Free energy of the spin-½ Heisenberg antiferromagnet in a field on the medial martini lattice with two types of bond at T = 4

The infinite medial martini lattice has sites A to F in each cell (x,y). With a bare letter meaning cell 0, the bonds of type 1 are the translates of A–B, A–C, A–E(1,−1), A–F(0,−1), B–E, C–F, D–E, D–F and E–F(−1,0); those of type 2 are the translates of B–C, B–D and C–D. Each site has Pauli matrices σ = (X, Y, Z), and H is the sum of σᵢ·σⱼ over bonds of type 1, (1/2) σᵢ·σⱼ over bonds of type 2 and −2 Zᵢ over sites. Bound f = −T ln tr e^(−H/T) per site.

Bounds are rounded outwards (lower ones down, upper ones up). Gaps and their scale Δ come from the printed numbers, and Δ is rounded up.

Cover the lattice with copies of a tile of N sites. The product of their Gibbs states gives Nf ≤ −T ln tr e^(−H_tile/T) + ⟨cut bonds⟩ (Gibbs–Bogoliubov). For a lower bound, put bonds related by H's symmetries in one class, and divide each coupling in the tile by the share of its class that the tiles keep. H is then the mean of that tiling's symmetric images, and as f is concave in H, Nf is at least the scaled tile's free energy.

The tile 1 = A, 2 = B, 3 = C, 4 = D, 5 = E, 6 = F has these levels, with Sᶻ = ΣZᵢ/2.
total spin 0: (−8 − √145)/2, −15/2, −7/2 (×2), (−8 + √145)/2
total spin 1: −15/2, (−4 − √73)/2 (×2), −7/2 (×2), −1/2, 1/2, (−4 + √73)/2 (×2)
total spin 2: −1/2 (×3), 9/2 (×2)
total spin 3: 15/2
These are without the field, which adds −4 Sᶻ.
The trace is e^(23/8) + 2e^(2.57) + e^(2.51) + 3e^(17/8) + 4e^(15/8) + … ≈ 174.36, and the cut bonds add 0.2768, so f ≤ −3.3946. It lacks a class of bond, and so gives no lower bound.

These are the bounds from the tiles found to keep the most squared coupling, with times that leave out that search.
N | bonds kept | f ≥ | f ≤ | time
6 | 9 of 12 | – | −3.3946 | 0.02 s
12 | 19 of 24 | −3.7384 | −3.4190 | 5 s

Now order the sites by y, then x, then letter. Give each a shield, a few earlier sites, and let h be its bonds to earlier sites plus its field. By strong subadditivity, f is at least the mean over sites of ⟨h⟩ − T[S(site and shield) − S(shield)]. Each term alone is at least −T ln λmax(R), where R is e^(−h/T) traced over the site.
A has the earlier neighbours E(1,−1), F(0,−1), and R has eigenvalues 2.255, 2.310, 2.900, 3.539. Its shield then grows by F(−1,0), E(2,−1).
B has the earlier neighbour A, and R has eigenvalues 2.206, 2.788. Its shield then grows by F(−1,0), E(2,−1), F(1,−1).
C has the earlier neighbours B, A, and R has eigenvalues 2.197, 2.259, 2.687, 3.076. Its shield then grows by F(−1,0), E(2,−1).
D has the earlier neighbours C, B, and R has eigenvalues 2.127, 2.255, 2.398, 2.681. Its shield then grows by F(−1,0), E(2,−1).
E has the earlier neighbours D, B, F(−1,0), and R has eigenvalues 2.206 (×2), 2.575, 2.788 (×2), 3.186, 3.847, 4.560. Its shield then grows by E(−1,0).
F has the earlier neighbours D, C, and R has eigenvalues 2.255, 2.310, 2.900, 3.539. Its shield then grows by E(2,−1), F(1,−1).
So −(2/3) ln(3.539 × 2.788 × 3.076 × 2.681 × 4.560 × 3.539) gives f ≥ −4.79. The Markov entropy decomposition instead minimizes that mean over density matrices that agree wherever their images under H's symmetries overlap, with shields grown to k sites. Its gap to the best tiling's f ≤ −3.4190 is given relative to Δ = 0.806, the most that the best lower bound lets f lie below −T ln 2.
k | unknown averages | f ≥ | gap/Δ | time
1 | 42 | −3.6066 | 23% | 0.5 s
2 | 48 | −3.6002 | 22% | 0.4 s
3 | 159 | −3.5782 | 20% | 0.6 s
4 | 686 | −3.5781 | 20% | 3 s

These are some uncertified averages in the density matrices that attain those bounds.
average | k = 1 | k = 2 | k = 4
⟨XX⟩ on A, B | −0.241 | −0.239 | −0.236
⟨ZZ⟩ on A, B | −0.181 | −0.180 | −0.176
⟨XX⟩ on A, E(1,−1) | −0.220 | −0.216 | −0.201
⟨ZZ⟩ on A, E(1,−1) | −0.188 | −0.182 | −0.166
⟨XX⟩ on B, C | −0.050 | −0.053 | −0.053
⟨ZZ⟩ on B, C | 0.015 | 0.012 | 0.012
⟨Z⟩ on A | 0.177 | 0.179 | 0.179
⟨Z⟩ on B | 0.263 | 0.261 | 0.262
⟨ZZ⟩ on B, F(−1,0) | 0.270 | 0.095 | 0.083

For comparison, the high-temperature series −T ln 2 − (71/16)T⁻¹ + (27/4)T⁻² − (2101/384)T⁻³ is no bound. It is set beside the bounds on f here.
T | k = 3 ≥ | tiles ≤ | series
16 | −11.344 | −11.304 | −11.343
8 | −6.011 | −5.931 | −6.005
4 | −3.579 | −3.419 | −3.546
2 | −2.659 | −2.355 | −2.601
1 | −2.450 | −1.979 | −3.852